From density inequalities to an energy bound: Xe⁹⁺

Xe⁹⁺ (rhodium-like xenon) has 45 electrons and a fixed nucleus, with H = Σᵢ(−½∇ᵢ² − 54/rᵢ) + W (continuum, nonrelativistic, atomic units), where W sums 1/rᵢⱼ over 990 pairs. A state with density ρ has kinetic energy T ≥ K∫ρ^(5/3) with K = 2.235 (Lieb–Thirring, with Frank, Hundertmark, Jex and Nam's constant), and ⟨W⟩ ≥ D(ρ) − C∫ρ^(4/3) with C = 1.68 (Lieb–Oxford), where D is the Hartree energy. Use them to bound Xe⁹⁺'s lowest energy E.

Bounds are rounded outwards (lower ones down, upper ones up). Gaps and percentages come from the printed numbers.

The Hartree–Fock determinant [Kr] 4d⁹ ²D gives E ≤ −7210. It has T = 7211 against K∫ρ^(5/3) = 5321, and a repulsion 175 below its Hartree energy against the allowance C∫ρ^(4/3) = 379 (ρ spherically averaged). So Lieb–Thirring gives away 1890, or 26% of T, and Lieb–Oxford 204.

Without W, Lieb–Thirring gives E ≥ −1.471 × 54² × 45^(1/3) ≥ −15258, where the exact shells give −54²(2/2 + 8/8 + 18/18 + 17/32) ≥ −10298. To keep W, use D(ρ) ≥ ∫Vρ − D(σ), which drops D(ρ − σ) ≥ 0. Here σ is a sum of Gaussians of charges q and radii a, with the potential V = Σq erf(r/a)/r. Then E ≥ 45μ − D(σ) + ∫min[Kρ^(5/3) − Cρ^(4/3) − (54/r − V + μ)ρ], minimized over ρ at each point. With (q, a) = (0.9, 0.0093), (5, 0.045), (14.9, 0.14), (23.9, 0.41) and μ = −8.9, E ≥ −11366. That is still 1068 below the bare shells.

Instead, apply Lieb–Thirring only to a share ε of T, just to tame the concave term, and keep the rest exact. As f(ρ) = εKρ^(5/3) − Cρ^(4/3) ≥ −C²ρ/(4εK), that costs about εT + 45C²/(4εK) = 7211ε + 14.2/ε, which suggests ε ≈ 0.044. The full bound is best at ε = 0.043, which leaves 45 electrons in h = −0.4785∇² − 54/r + V − C²/(0.172K), a shift of about 7.34. Then (q, a) = (1.3, 0.016), (5.9, 0.067), (17.4, 0.21), (20.4, 0.65) gives D(σ) ≤ 2692.57 (the unrounded sum of self-energies near 42.1, 207, 575, 255 and cross terms near 126, 121, 46.0, 526, 208, 586) and, per electron, the lower bounds 1s² −1256.05, 2s² −197.75, 2p⁶ −185.99, 3s² −48.76, 3p⁶ −43.95, 3d¹⁰ −35.12, 4s² −18.02, 4p⁶ −16.35, 4d⁹ −13.53, so E ≥ −4991.87 − 2692.57 ≥ −7685.

A better line under f is a tangent to its convex envelope g, taken at the local value of σ: f(ρ) ≥ g(σ) + g′(σ)(ρ − σ). For ε = 0.062, g = f above ρ = (C/(2εK))³ = 223, where the determinant has about 11 electrons. Now h = −0.469∇² − 54/r + V + g′(σ), with (q, a) = (0.16, 0.0082), (1.2, 0.019), (5.9, 0.07), (17.3, 0.21), (20.3, 0.64). The tables give its terms at a few radii (adding V's parts as rounded), and then its filled levels beside the unscreened ones.

r | σ | V | g′(σ)
0.02 | 13700 | 8 + 52 + 93 + 93 + 36 = 282 | 78.6
0.05 | 2220 | 3 + 24 + 81 + 91 + 36 = 235 | 10.1
0.1 | 682 | 2 + 12 + 56 + 86 + 36 = 192 | −1.82
0.2 | 149 | 0.8 + 6.0 + 29.5 + 71.1 + 34.7 = 142.1 | −5.09
0.5 | 8.71 | 0.3 + 2.4 + 11.8 + 34.6 + 29.7 = 78.8 | −5.09
1 | 1.21 | 0.2 + 1.2 + 5.9 + 17.3 + 19.7 = 44.3 | −5.09
2 | under 0.001 | 0.08 + 0.60 + 2.95 + 8.65 + 10.15 = 22.43 | −5.09

subshell | electrons | −54²/(1.876n²) | determinant's orbital energy | level ≥
1s | 2 | −1554 | −1230 | −1202.30
2s | 2 | −389 | −195 | −192.59
2p | 6 | −389 | −183 | −182.79
3s | 2 | −173 | −45.3 | −46.57
3p | 6 | −173 | −40.3 | −42.27
3d | 10 | −173 | −31.2 | −34.13
4s | 2 | −97.1 | −12.7 | −15.95
4p | 6 | −97.1 | −10.9 | −14.39
4d | 9 | −97.1 | −7.62 | −11.64

With D(σ) ≤ 2684.19 (the unrounded sum of self-energies near 1.25, 30.2, 198, 569, 257 and cross terms near 10.5, 15.1, 14.9, 5.73, 110, 111, 42.9, 520, 210, 588) and ∫[σg′(σ) − g(σ)] ≤ 118.85, E ≥ −4797.58 − 2684.19 − 118.85 ≥ −7601. Other shares, with σ refitted, give:

ε | constant shift: E ≥ | tangent: E ≥ | gain
0.02 | −7892 | −7885 | 7
0.03 | −7729 | −7705 | 24
0.1 | −7962 | −7640 | 322
0.2 | −8869 | −7837 | 1032

Evaluating each step in the determinant splits the gap (uncertified):

step | constant, ε = 0.043 | tangent, ε = 0.062
Lieb–Oxford | 204 | 204
Lieb–Thirring on εT | 81 | 117
replacing f by a line | 180 | 63
D(ρ − σ) | 1 | 1
the rest (orbital relaxation, mesh and rounding) | 9 | 6

The pointwise, constant and tangent bounds miss the determinant by 58%, 6.6% and 5.4% of its energy. In the last, Lieb–Oxford causes 52% of the gap. The bound −7601 closes 87% of the bare shells' gap. Onsager's smearing, which needs no share of T, gives the best bound, E ≥ −7375. The pointwise, constant and tangent bounds took 0.5, 0.8 and 5 seconds, but the constant one started from the σ of Onsager's bound, which took 3.